Rotational levels of ⁸⁸Sr³²S up to J = 80

For the ¹Σ⁺ state of ⁸⁸Sr³²S, let ρ = r/(2.471 Å) > 0 be the scaled bond length and z = 1 − 1/ρ. At rotational quantum number J, in cm⁻¹,

H_J = 0.1178(−d²/dρ² + J(J + 1)/ρ²) + V, V = 283000z² − 386000z³ − 635000z⁴ + 780000z⁵ + 20000000z⁶.

The constant B = 0.1178 belongs to the reduced mass 23.445 u. V was fitted to CCSD(T)/def2-TZVPP energies from 2.21 to 2.79 Å (rms error 1 cm⁻¹ about its unrounded minimum) and made to keep a single well outside that range; the rounded numbers define H_J.

Bound the lowest eigenvalue E(J) for J ≤ 80, and the rotational constant B₀ = 0.1178⟨1/ρ²⟩ of the J = 0 state. All claims are about this model, not about experiment.

Bounds, including the coefficients of linear ones, the range of B₀'s percentage change and any figure marked "at least", are rounded outwards (lower ones down, upper ones up). Gaps and percentages come from the printed numbers.

By Sturm's theorem V ≥ 218100z² for all z < 1. The right side is Kratzer's potential, 218100/ρ² − 436200/ρ + 218100. Its 1/ρ² term joins the centrifugal one, leaving a Coulomb problem at any J. With g = 218100/0.1178 = 1851443.12 and n = ½ + √(g + (J + ½)²),

E(J) ≥ 218100·(1 − g/n²).

At J = 0, n = 1361.177542 and E ≥ 160.2; at J = 80, n = 1363.556629 and E ≥ 920.0. The curve 218000z², also under V and with its own g = 1850594.23, gives a lower bound β on the next level when n is raised by 1.

Trial functions ρ^p exp(−bρ) have rational moments. For J = 0 take p = 1546 and b = 1544, so that (3092 − k)⟨zᵏ⁺¹⟩ = (4 − 2k)⟨zᵏ⟩ + k⟨zᵏ⁻¹⟩ and ⟨z⟩ = 0.00129, ⟨z²⟩ = 0.00032436, ⟨z³⟩ = 8.37×10⁻⁷, ⟨z⁴⟩ = 3.14×10⁻⁷, ⟨z⁵⟩ = 6.77×10⁻¹⁰ and ⟨z⁶⟩ = 5.08×10⁻¹⁰. The kinetic energy is 0.1178·1544²/3091 = 90.853 and ⟨V⟩ = 91.793 − 0.323 − 0.200 + 0.001 + 0.010. The sum ε, rounded up below, is an upper bound, and with the variance σ² Temple's lower bound is ε − σ²/(β − ε).

J | Kratzer's bound | p | b | ε | σ² | β | Temple's bound
0 | 160.2 | 1546 | 1544 | 182.14 | 29.8 | 479.9 | 182.03
20 | 209.6 | 1545.3 | 1543 | 231.49 | 29.9 | 529.2 | 231.38
40 | 353.0 | 1543.1 | 1540 | 374.76 | 30.2 | 672.3 | 374.64
60 | 590.0 | 1544.4 | 1540 | 611.64 | 30.1 | 908.8 | 611.53
80 | 920.0 | 1539.2 | 1533 | 941.66 | 30.6 | 1238.1 | 941.55

At J = 80 the gap between the bounds, relative to the rotational energy 759.5, is 2.9% with Kratzer's curve (200 ms) and 0.014% with Temple's (80 ms, given β). Mixing in the powers ρ^(p−2) to ρ^(p+2) gives [941.629721, 941.629762], or 5.4×10⁻⁶% (4 ms, given β, p and b), and with ρ^(p−4) to ρ^(p+4) the gap is 1.3×10⁻⁷% (6 ms). Those nine functions give 182.106653 ≤ E(0) ≤ 182.106654, 231.460558 ≤ E(20) ≤ 231.460559, 374.723278 ≤ E(40) ≤ 374.723279, 611.605970 ≤ E(60) ≤ 611.605971 and 941.629756 ≤ E(80) ≤ 941.629757.

H_J is linear in λ = J(J + 1), so E is a minimum of linear functions and concave in λ. It lies above the chord from λ = 0 to 6480, and below the line given by the J = 0 trial function, whose ⟨1/ρ²⟩ is 3088²/(3092·3091). For all 81 values of J at once,

182.106 + 0.11721λ ≤ E(J) ≤ 182.14 + 0.117534λ.

At J = 40 (λ = 1640) this reads 374.3304 ≤ E ≤ 374.89576. The chord loses 0.39 there, against 22 for Kratzer's curve.

B₀ is the slope at λ = 0, so it lies between the slopes of the chords on either side. The operator is just as well defined for the unphysical λ = ±¼. Thirteen functions give E ≥ 182.0772710168 at λ = −¼, E ≤ 182.1066535189 at 0 and E ≥ 182.1360360146 at ¼, so 0.117529982 ≤ B₀ ≤ 0.117530009. Zero-point motion thus changes the rotational constant of ⁸⁸Sr³²S by −0.2293% to −0.2291%. Dunham's first-order estimate, with ω = 2√(0.1178·283000) and a₁ = −386000/283000 − 2, is B + 3B²(1 + a₁)/ω = 0.117530502, too high by at least 4.9×10⁻⁷.

Concavity also makes the rigid rotor E(0) + B₀λ an upper bound. Its certified excess, beside the usual centrifugal estimate (0.1178²/283000)λ², is:

J | excess | estimate
20 | [0.008686, 0.008700] | 0.0086497
40 | [0.132544, 0.132591] | 0.131884
60 | [0.66041, 0.66052] | 0.65685
80 | [2.07117, 2.07136] | 2.0590

At J = 80 the estimate is too low by at least 0.012.

Gaps and ratios use the printed bounds unless stated. Intermediate decimals and uncertified values are each rounded from full precision.